Anisotropic Rabi model with a Stark term: which of two sectors lies lower

A doublet (σz = ±1, σ₊ = σ₋† = |↑⟩⟨↓|) couples to an untruncated oscillator a. In units of a's quantum,
H = a†a + 0.1σz + 0.5σz a†a + 0.4(aσ₊ + a†σ₋) + 1.5(a†σ₊ + aσ₋).
E₁ is the lowest energy among the states that H connects to |0,↓⟩ (no quanta), and E₂ the same for |0,↑⟩. Enclose E₂ − E₁.

Bounds, which may include a small safety margin, are rounded outwards (lower ones down, upper ones up), and pivots are rounded down. Gaps come from the printed numbers.

First sector. aσ₊ annihilates |0,↓⟩, and a†σ₊ and a†σ₋ alternately generate |0,↓⟩, |1,↑⟩, |2,↓⟩, |3,↑⟩, |4,↓⟩, …. In this chain d(n) = ⟨n|H|n⟩ and β(n) = ⟨n−1|H|n⟩², counting sites from 0.
|2j,↓⟩: d(2j) = 2j − 0.1 − 0.5(2j) = j − 0.1, β(2j) = 0.16(2j).
|2j+1,↑⟩: d(2j+1) = (2j+1) + 0.1 + 0.5(2j+1) = 3j + 1.6, β(2j+1) = 2.25(2j+1).
Thus d = −0.1, 1.6, 0.9, 4.6, 1.9, 7.6, 2.9, 10.6, … and β = 0, 2.25, 0.32, 6.75, 0.64, 11.25, 0.96, 15.75, ….

Second sector. aσ₋ annihilates |0,↑⟩, and a†σ₋ and a†σ₊ alternately generate |0,↑⟩, |1,↓⟩, |2,↑⟩, |3,↓⟩, |4,↑⟩, ….
|2j,↑⟩: d(2j) = 2j + 0.1 + 0.5(2j) = 3j + 0.1, β(2j) = 2.25(2j).
|2j+1,↓⟩: d(2j+1) = (2j+1) − 0.1 − 0.5(2j+1) = j + 0.4, β(2j+1) = 0.16(2j+1).
Thus d = 0.1, 0.4, 3.1, 1.4, 6.1, 2.4, 9.1, 3.4, … and β = 0, 0.16, 4.5, 0.48, 9, 0.8, 13.5, 1.12, ….

In the first sector, ψ = (20, −13, 10, −5, 2, −1) has Σψ² = 699 and Σdψ² = −40 + 270.4 + 90 + 115 + 7.6 + 7.6 = 450.6, and the links subtract 2(260√2.25 + 130√0.32 + 50√6.75 + 10√0.64 + 2√11.25) ≥ 1216.3, so ⟨H⟩ ≤ (450.6 − 1216.3)/699 ≤ −1.095. For any weight q > 0, a link can lower the energy by at most qψ(n)² + (β/q)ψ(n−1)², by a completed square. So H ≥ diag R, with R(n) = d(n) − q(n) − β(n+1)/q(n+1) and q(0) = 0. In the second sector, q(2j) = 1.25(2j) and q(2j+1) = 0.25(2j+1) give
R(2j) = 3j + 0.1 − 1.25(2j) − 0.64 = 0.5j − 0.54,
R(2j+1) = j + 0.4 − 0.25(2j+1) − 1.8 = 0.5j − 1.65.
Beyond site 6, R(n) ≥ R(7) = −0.15 ≥ x = −0.989, so there the pivots of H − x, eliminated inwards by p(n) = d(n) − x − β(n+1)/p(n+1), are at least q(n). From q(7) = 1.75, rounding down:
p(6): 10.089 − 1.12/1.75 → 9.449
p(5): 3.389 − 13.5/9.449 → 1.96
p(4): 7.089 − 0.8/1.96 → 6.68
p(3): 2.389 − 9/6.68 → 1.041
p(2): 4.089 − 0.48/1.041 → 3.627
p(1): 1.389 − 4.5/3.627 → 0.148
p(0): 1.089 − 0.16/0.148 → 0.007
All are positive, so E₂ ≥ −0.989 > −1.095 ≥ E₁.

Conversely, for E₂, ψ = (18, −50, 29, −19, 9, −4, 1) has Σψ² = 4124 and Σdψ² = 32.4 + 1000 + 2607.1 + 505.4 + 494.1 + 38.4 + 9.1 = 4686.5, and the links subtract 2(900√0.16 + 1450√4.5 + 551√0.48 + 171√9 + 36√0.8 + 4√13.5) ≥ 8755.1, so ⟨H⟩ ≤ (4686.5 − 8755.1)/4124 ≤ −0.986. For E₁, q(2j) = 0.25(2j) and q(2j+1) = 1.25(2j+1) give
R(2j) = j − 0.1 − 0.25(2j) − 1.8 = 0.5j − 1.9,
R(2j+1) = 3j + 1.6 − 1.25(2j+1) − 0.64 = 0.5j − 0.29.
Beyond site 5, R(n) ≥ R(6) = −0.4 ≥ x = −1.099, and from q(6) = 1.5:
p(5): 8.699 − 0.96/1.5 → 8.059
p(4): 2.999 − 11.25/8.059 → 1.603
p(3): 5.699 − 0.64/1.603 → 5.299
p(2): 1.999 − 6.75/5.299 → 0.725
p(1): 2.699 − 0.32/0.725 → 2.257
p(0): 0.999 − 2.25/2.257 → 0.002
Hence 0.106 ≤ E₂ − E₁ ≤ −0.986 + 1.099 = 0.113.

With more digits, and the two gaps' sum relative to the splitting of about 0.109:
last site kept | E₁ | E₂ | both gaps/splitting | decided | time
1 | [−1.40, −0.97] | [−1.51, −0.17] | 16 | no | 7 ms
2 | [−1.26, −1.01] | [−1.15, −0.88] | 4.8 | no | 5 ms
4 | [−1.103, −1.091] | [−0.993, −0.981] | 0.22 | yes | 6 ms
6 | [−1.09733, −1.09705] | [−0.98791, −0.98757] | 0.0057 | yes | 7 ms
8 | [−1.0972254, −1.0972219] | [−0.9877629, −0.9877581] | 7.6e-5 | yes | 7 ms
So 0.1094590 ≤ E₂ − E₁ ≤ 0.1094673 from the last row, against 0.2 without the coupling. The last row's upper states have ⟨a†a⟩ ≈ 0.696 and ⟨σz⟩ ≈ −0.432, against ⟨a†a⟩ ≈ 1.38 and ⟨σz⟩ ≈ −0.389 (uncertified).

With the couplings scaled by λ:
λ | E₂ − E₁
0.25 | [0.239, 0.240]
0.5 | [0.262, 0.263]
0.75 | [0.201, 0.202]
1 | [0.109, 0.110]
1.25 | [0.0355, 0.0356]
1.5 | [0.00529, 0.00530]
2 | [−0.0000539, −0.0000538]
Both levels are continuous in λ, so they cross between λ = 1.5 and 2.